Limits on short-range order in an alloy on the maple-leaf lattice

The infinite maple-leaf lattice consists of the integer points (x, y) with x + 3y not divisible by 7, with metric R² = x² + xy + y². A fraction θ of the sites hold solute atoms (n = 1), and the rest host atoms (n = 0). Each symmetry class of pairs has a mean P = ⟨nᵢnⱼ⟩ and a Warren–Cowley parameter α = (P − θ²)/(θ − θ²).

class | R² | example | pairs per site
1 | 1 | (1,0) to (2,0) | 1
1′ | 1 | (1,0) to (0,1) | 1
1″ | 1 | (0,1) to (1,1) | 1/2

Bound α₁″ from both sides, over all arrangements with (θ, α₁, α₁′) = (1/2, 0.8, 0.5), (1/2, −0.3, −1), (1/5, 0.05, 0.8), (1/4, −0.15, −0.2) or (1/3, −0.5, −0.35).

An inequality that holds in every state of a small cluster can be averaged over all the cluster's symmetry images. That makes it a linear constraint on the moments (θ, P₁, P₁′, P₁″) in any configuration, periodic or not. Below, a, b, c, … are the values on a cluster's sites, in order, and brackets give the classes of their pairs. Coexisting domains of periodic structures attain any weighted mean of their moments.

For (1/2, 0.8, 0.5), P = (1 + α)/4.
On the equilateral triangle a (1,0), b (2,0), c (1,1) [all pairs in class 1], the integer N = a+b+c has ⟨N⟩ = 3θ and ⟨N²⟩ = 3θ + 6P₁, so (N−1)(N−2) ≥ 0 gives L₁ = 1 − 3θ + 3P₁ ≥ 0.
P₁ = (3θ + L₁ − 1)/3 ≥ 1/6, so α₁ ≥ −1/3. Let I be solute atoms only where 2x − y ≡ 1, 2, 3 mod 7 (6-site cell), with moments (1/2, 1/6, 1/3, 0). Pure I attains it.
On (1,0), (2,0) [in class 1], L₂ = ⟨b(1−a)⟩ = θ − P₁ ≥ 0.
P₁ = θ − L₂ ≤ 1/2, so α₁ ≤ 1. Let II be the pure host, with moments (0, 0, 0, 0). Let III be the pure solute, with moments (1, 1, 1, 1). The mixture (1/2) II + (1/2) III attains it.

Now fix α₁ = 0.8, so that P₁ = 9/20.
Trivially P₁′ ≥ 0, so α₁′ ≥ −1. Let IV be solute atoms only where 2x − y ≡ 1, 2, 5, 6, 10, 11 mod 14 (12-site cell), with moments (1/2, 1/6, 0, 1/3). Let V be solute atoms only where 2x − y ≡ 3, 5, 6 mod 7 (6-site cell), with moments (1/2, 1/2, 0, 0). The mixture (3/20) IV + (17/20) V attains it.
On (1,0), (0,1) [in class 1′], L₃ = ⟨a(1−b)⟩ = θ − P₁′ ≥ 0.
P₁′ = θ − L₃ ≤ 1/2, so α₁′ ≤ 1. Let VI be solute atoms only where x − 4y ≡ 1, 4, 5, 16, 17, 20 mod 21 (18-site cell), with moments (1/3, 0, 1/3, 0). The mixture (2/5) II + (3/20) VI + (9/20) III attains it.

Now fix α₁′ = 0.5, so that P₁ = 9/20 and P₁′ = 3/8.
On the equilateral triangle a (1,0), b (0,1), c (1,1) [ac in class 1; ab in 1′; bc in 1″], (b+c−a)(b+c−a−1) ≥ 0 gives L₄ = θ − P₁ − P₁′ + P₁″ ≥ 0.
P₁″ = P₁ + P₁′ + L₄ − θ ≥ 13/40, so α₁″ ≥ 3/10. The mixture (11/40) II + (3/20) VI + (1/4) V + (13/40) III attains it.
On the sites of L₄, (a+b−c)(a+b−c−1) ≥ 0 gives L₅ = θ − P₁ + P₁′ − P₁″ ≥ 0.
P₁″ = θ − P₁ + P₁′ − L₅ ≤ 17/40, so α₁″ ≤ 7/10. Let VII be solute atoms only where 2x − y ≡ 3, 4 mod 7 (6-site cell), with moments (1/3, 0, 0, 1/3). The mixture (13/40) II + (3/20) VII + (3/20) V + (3/8) III attains it. These bounds on α₁″ span 20% of a lone pair's range, −1 to 1. They rule out α₁″ = 0.

For (1/2, −0.3, −1), P = (1 + α)/4, so P₁ = 7/40 and P₁′ = 0.
On the sites of L₄, (a+b+c−1)(a+b+c−2) ≥ 0 gives L₆ = 1 − 3θ + P₁ + P₁′ + P₁″ ≥ 0.
P₁″ = 3θ + L₆ − 1 − P₁ − P₁′ ≥ 13/40, so α₁″ ≥ 3/10. The mixture (39/40) IV + (1/40) V attains it.
P₁″ = θ − P₁ + P₁′ − L₅ ≤ 13/40, so α₁″ ≤ 3/10. The mixture (39/40) IV + (1/40) V attains it. That forces α₁″ = 3/10.

For (1/5, 0.05, 0.8), P = (1 + 4α)/25, so P₁ = 6/125 and P₁′ = 21/125.
P₁″ = P₁ + P₁′ + L₄ − θ ≥ 2/125, so α₁″ ≥ −3/20. The mixture (58/125) II + (57/125) VI + (8/125) V + (2/125) III attains it.
On the sites of L₄, (a−b+c)(a−b+c−1) ≥ 0 gives L₇ = θ + P₁ − P₁′ − P₁″ ≥ 0.
P₁″ = θ + P₁ − P₁′ − L₇ ≤ 2/25, so α₁″ ≤ 1/4. The mixture (62/125) II + (12/125) VII + (9/25) VI + (6/125) III attains it. These bounds on α₁″ span 32% of a lone pair's range, −1/4 to 1.

For (1/4, −0.15, −0.2), P = (1 + 3α)/16, so P₁ = 11/320 and P₁′ = 1/40.
Trivially P₁″ ≥ 0, so α₁″ ≥ −1/3. Let VIII be solute atoms only where x − y ≡ 0 mod 3 (18-site cell), with moments (1/3, 0, 0, 0). The mixture (91/320) II + (183/320) VIII + (3/40) VI + (11/160) V attains it.
P₁″ = θ − P₁ + P₁′ − L₅ ≤ 77/320, so α₁″ ≤ 19/20. The mixture (99/320) II + (207/320) VII + (3/160) V + (1/40) III attains it. These bounds on α₁″ span 96% of a lone pair's range, −1/3 to 1.

For (1/3, −0.5, −0.35), P = (1 + 2α)/9, so P₁ = 0 and P₁′ = 1/30.
Trivially P₁″ ≥ 0, so α₁″ ≥ −1/2. The mixture (9/10) VIII + (1/10) VI attains it.
P₁″ = θ + P₁ − P₁′ − L₇ ≤ 3/10, so α₁″ ≤ 17/20. The mixture (9/10) VII + (1/10) VI attains it. These bounds on α₁″ span 90% of a lone pair's range, −1/2 to 1.

The searches whose results were kept took 0.01 s, with candidate clusters and inequalities already listed.